Exactly solvable pieces for the spin-3/2 Heisenberg model on the bilayer prismatic pentagonal lattice, J = (1, 1/4, 1, −1/3, 1)

Spins 3/2 sit on the infinite bilayer prismatic pentagonal lattice. Its 2D cell has six sites (A1, A2, B1 to B4), and B3(−1,0) is B3 shifted by (−1,0) cells. Each cell's 13 bonds form five symmetry classes:
class 1, J₁ = 1: B1–B3, B1–B3(−1,0), B2–B4, B2–B4(−1,0) (in a layer, making chains)
class 2, J₂ = 1/4: A1–B2, A1–B4(0,−1), A2–B1, A2–B3(0,−1) (in a layer, making three-site paths)
class 3, J₃ = 1: A1–A1(1,0), A2–A2(1,0) (in a layer, making chains)
class 4, J₄ = −1/3: B1–B2, B3–B4 (rungs, making dimers)
class 5, J₅ = 1: A1–A2 (rungs, making dimers)
H = Σ J Sᵢ·Sⱼ counts each bond once, with ħ = 1. Bound the ground-state energy per site, e.

Decimal bounds are rounded outwards (lower ones down, upper ones up). Gaps and percentages come from the printed numbers.

Let cₖ be the mean of ⟨S·S⟩ over class k. The classes have 2/3, 2/3, 1/3, 1/3 and 1/6 bonds per site, so e = (2/3)c₁ + (1/6)c₂ + (1/3)c₃ − (1/9)c₄ + (1/6)c₅. An operator inequality on a small piece, averaged over its symmetry copies, constrains c₁, c₂, c₃, c₄ and c₅ in any state. Minimizing e under such constraints gives a lower bound. A piece's sites are numbered as listed, and a sum of spins shares its letter with its quantum number.

Single bonds allow −15/4 ≤ c₁, c₂, c₃, c₄, c₅ ≤ 9/4, so e ≥ −21/4, with the optimum c = (−15/4, −15/4, −15/4, 9/4, −15/4).

Stars.
(a) On the two-arm star {B1, B3, B3(−1,0)}, K = S₂+S₃ and T = S₁+K give S₁·K = (1/2)T(T+1) − (1/2)K(K+1) − 15/8, with minimum −6 at (K, T) = (3, 3/2) (next −9/2 at (2, 1/2), then −7/2 at (3, 5/2)). Its two bonds of class 1 give 2c₁ ≥ −6, which the last optimum's −15/2 violates.
(b) On the three-arm star {A1, A2, A1(1,0), A1(−1,0)}, K = S₂+S₃+S₄ and T = S₁+K give S₁·K = (1/2)T(T+1) − (1/2)K(K+1) − 15/8, with minimum −33/4 at (K, T) = (9/2, 3) (next −27/4 at (7/2, 2), then −21/4 at (5/2, 1)). Its bonds 1–3, 1–4 (class 3) and 1–2 (class 5) give 2c₃ + c₅ ≥ −33/4, which the last optimum's −45/4 violates.
(c) The three-arm star {B1, A2, B3, B3(−1,0)} has the levels of (b). Its bonds 1–3, 1–4 (class 1) and 1–2 (class 2) give 2c₁ + c₂ ≥ −33/4, which the last optimum's −45/4 violates.
By c₄ ≤ 9/4, (a), (b) and (c), e = (1/9)(−c₄) + (1/6)(2c₁) + (1/6)(2c₃ + c₅) + (1/6)(2c₁ + c₂) ≥ −1/4 − 1 − 11/8 − 11/8 = −4, now at c = (−3, −9/4, −3, 9/4, −9/4).

Complete multipartite pieces.
(d) On the square {A1, A2(1,0), A2, A1(1,0)} (opposite corners first), K = S₁+S₂, L = S₃+S₄ and T = K+L give K·L = (1/2)T(T+1) − (1/2)L(L+1) − (1/2)K(K+1), with minimum −12 at (K, L, T) = (3, 3, 0) (next −11 at (3, 3, 1)). Its bonds 1–4, 2–3 (class 3) and 1–3, 2–4 (class 5) give 2c₃ + 2c₅ ≥ −12, which the last optimum's −21/2 satisfies.
They gain nothing, as c = (−3, −9/4, −3, 9/4, −9/4) still satisfies all 3 inequalities kept for these pieces. The others are 2c₂ + c₄ + c₅ ≥ −12, from equal weights on the square {A1, B1, A2, B2} (opposite corners first); and 2c₁ + 2c₄ ≥ −12, from equal weights on the square {B1, B4, B2, B3} (opposite corners first).

Trial states give upper bounds.
Point the spins in a plane, with A1 at 0°, A2 at 150°, B1 at 270°, B2 at 240°, B3 at 30°, B4 at 0°, and turn them by 240° and 120° per cell along the two axes. Then c₁ = (9/4)cos 120°, c₂ = (9/4)cos 120°, c₃ = (9/4)cos 120°, c₄ = (9/4)cos 30° and c₅ = (9/4)cos 150°, so e ≤ −1.8537.
Put A2, B3 and B4 down and A1, B1 and B2 up in every cell. Then 4 of 4, 2 of 4, 0 of 2, 0 of 2 and 1 of 1 bonds are antiparallel, so c = (−9/4, 0, 9/4, 9/4, −9/4) and e ≤ −11/8 = −1.375.
On each antiparallel bond of class 5, with i up and j down, now apply exp(−2iθ SˣᵢSʸⱼ), and write s = sin θ, u = cos θ. These gates commute, and a partner of spin S shortens a site's mean spin by u^(2S). Summing 2S over a site's partners gives m = 3 (A1, A2) and 0 (B1, B2, B3, B4). With g = uᵐ⁻¹, a gated bond's ⟨S·S⟩ is multiplied by gᵢgⱼ + s(gᵢ + gⱼ), and any other's by u^(2S) for each partner that its ends don't share:
  c₁ = −9/4
  c₂ = 0
  c₃ = (9/4)u⁶
  c₄ = 9/4
  c₅ = −(9/4)u⁴ − (9/2)su²
At s = 0.69, c ≈ (−2.25, 0, 0.32354, 2.25, −2.24427) and e ≤ −2.0161.
Or isolate the bonds {A1, A2}, {B1, B3} and {B2, B4}, repeated in every cell. Rotation-averaged ground states make all other bonds vanish. So e ≤ (−3 × 15/4)/6 = −15/8 = −1.875.

Each row keeps the pieces above it, except in the last column. Gaps run from the exact fractions above to the −2.0161 of the gated state, relative to its magnitude.
pieces added | inequalities kept for these pieces (the strongest for each left side) | e ≥ | gap | e ≥ from these and single bonds
single bonds | 10 | −5.2500 | 160% | −5.2500
stars | 21 | −4.0000 | 98% | −4.0000
complete multipartite pieces | 3 | −4.0000 | 98% | −5.0000
The last column also rests on:
  for complete multipartite pieces, e = (2/3)c₁ + (1/6)c₂ + (1/6)c₃ + (1/9)(−c₄) + (1/12)(2c₃ + 2c₅) ≥ −5/2 − 5/8 − 5/8 − 1/4 − 1 = −5
Of the inequalities kept in all rows together, 18 aren't printed above, as no bound in the table needs them.

So −4.0000 ≤ e ≤ −2.0161. The gated state leaves slack 0 in c₄ ≤ 9/4, 1.5000 in (a), 6.6528 in (b) and 3.7500 in (c). Multiplied by 1/9, 1/6, 1/6 and 1/6, that is 0%, 12.6%, 55.9% and 31.5% of the gap of 1.9839. With e ≤ −2.0161, single bonds and the lettered inequalities force −3.000 ≤ c₁ ≤ 0.351.

Varying J₂ alone also uses:
  2c₂ + c₅ ≥ −33/4, from equal weights on the three-arm star {A1, A2, B2, B4(0,−1)}
  2c₂ + c₃ ≥ −33/4, from equal weights on the three-arm star {A1, B2, A1(1,0), B4(0,−1)}
  2c₂ + 2c₃ + c₅ ≥ −51/4, from equal weights on the five-arm star {A1, A2, B2, A1(1,0), A1(−1,0), B4(0,−1)}
The bound is then a broken line:
J₂ | optimal c | e ≥
0 to 1 | (−3, −9/4, −9/4, 9/4, −15/4) | −29/8 − (3/2)J₂
1 to 2 | (−21/8, −3, −9/4, 9/4, −9/4) | −25/8 − 2J₂